Frustrating spins 1/2 on an 11-site fragment of the triangular lattice

All 11 sites have spin s = 1/2. H = Σ J Sᵢ·Sⱼ over 14 bonds:
J = 1 on 1–5, 4–7, 8–9, 10–11
J = −1 on 1–2, 2–3, 3–4, 5–8, 6–9, 6–10, 7–11
J = x on 2–6, 3–6, 9–10
As x rises from 0, bound the first point x* at which the ground state's total spin changes.

Bounds are rounded outwards (lower ones down, upper ones up), and the intercepts and slopes of the states' lines are rounded up. Percentages come from the printed bounds.

Write H = A + xB. For x ≤ 0, Lieb–Mattis applies to the sublattices {1,2,3,4,6,9,10} and {5,7,8,11}, of spins 7×1/2 = 7/2 and 4×1/2 = 2, so S = 3/2. Let E be the lowest energy with S = 3/2, and F that of the other 5 sectors. Certified diagonalization (<0.1 s) gives, at x = 0:
S | multiplets | energy ≥ | slope ⟨B⟩ ≤
1/2 | 132 | −3.797 | −0.697
3/2 | 165 | −3.873 | 0.542
5/2 | 110 | −3.201 | 0.658
7/2 | 44 | −2.473 | 0.673
9/2 | 10 | −1.632 | 0.745
The one sector left out has energy ≥ −0.751.

Split B into solvable pieces, with S(…) summing spins:
  S₆·S(2,3) ≥ −(1/2)×(1 + 1) = −1
  S₉·S₁₀ ≥ −(1/2)×(1/2 + 1) = −0.75
So B ≥ −1 − 0.75 = −1.75. By Weyl, F ≥ −3.797 − 1.75x while E's state at x = 0 gives E ≤ −3.872 + 0.542x, so x* ≥ 0.075/2.292 ≥ 0.0327.

E and F are concave, so they lie above their chords and below their states' lines ⟨A⟩ + x⟨B⟩. The spin holds while one of E's lines is under F's chords, and has changed once one of F's lines is under E's chords. A coarse scan first finds the spin changed at x = 0.5, so start there.
x = 0.5: E ≥ −3.644 with line −3.807 + 0.328x, and F ≥ −4.217 (S = 1/2) with line −3.735 − 0.962x.
  −3.872 + 0.542x minus F's chord is −0.075 at 0 and 0.616 at 0.5, so x* ≥ 0.5×0.075/0.691 ≥ 0.054.
  S = 1/2's line from x = 0, −3.796 − 0.697x, minus E's chord is 0.077 at 0 and −0.5005 at 0.5, so x* ≤ 0.5×0.077/0.5775 ≤ 0.067.
x = 0.06: E ≥ −3.8405 with line −3.872 + 0.527x, and F ≥ −3.8401 (S = 1/2) with line −3.7958 − 0.7362x.
  [0, 0.06] is safe: at worst, at 0.06, −3.8403 < −3.8401.
  −3.872 + 0.527x minus F's chord is −0.00028 at 0.06 and 0.6085 at 0.5, so x* ≥ 0.06 + 0.44×0.00028/0.60878 ≥ 0.06020.
  −3.7958 − 0.7362x minus E's chord is 0.000528 at 0.06 and −0.5199 at 0.5, so x* ≤ 0.06 + 0.44×0.000528/0.520428 ≤ 0.06045.
x = 0.0606: E ≥ −3.8402 with line −3.872 + 0.5269x, and F ≥ −3.8405 (S = 1/2) with line −3.7958 − 0.7365x.
  −3.872 + 0.5269x minus F's chord is −0.000286 at 0.06 and 0.00043014 at 0.0606, so x* ≥ 0.06 + 0.0006×0.000286/0.00071614 ≥ 0.06023.
  −3.7958 − 0.7365x minus E's chord is 0.00051 at 0.06 and −0.0002319 at 0.0606, so x* ≤ 0.06 + 0.0006×0.00051/0.0007419 ≤ 0.06042.

So 0.06023 ≤ x* ≤ 0.06042. The width is 0.32% of the lower end, and Weyl's bound reached 54% of that end. To first order in x, S = 1/2 would cross at (−3.797 + 3.873)/(0.542 + 0.697) ≈ 0.0613. Classical spins start to cant near 0.200. Further diagonalization finds a ground state with S = 1/2 at x = 0.0606, 0.5, 1, 1.5, 2, 3, 5 and 10.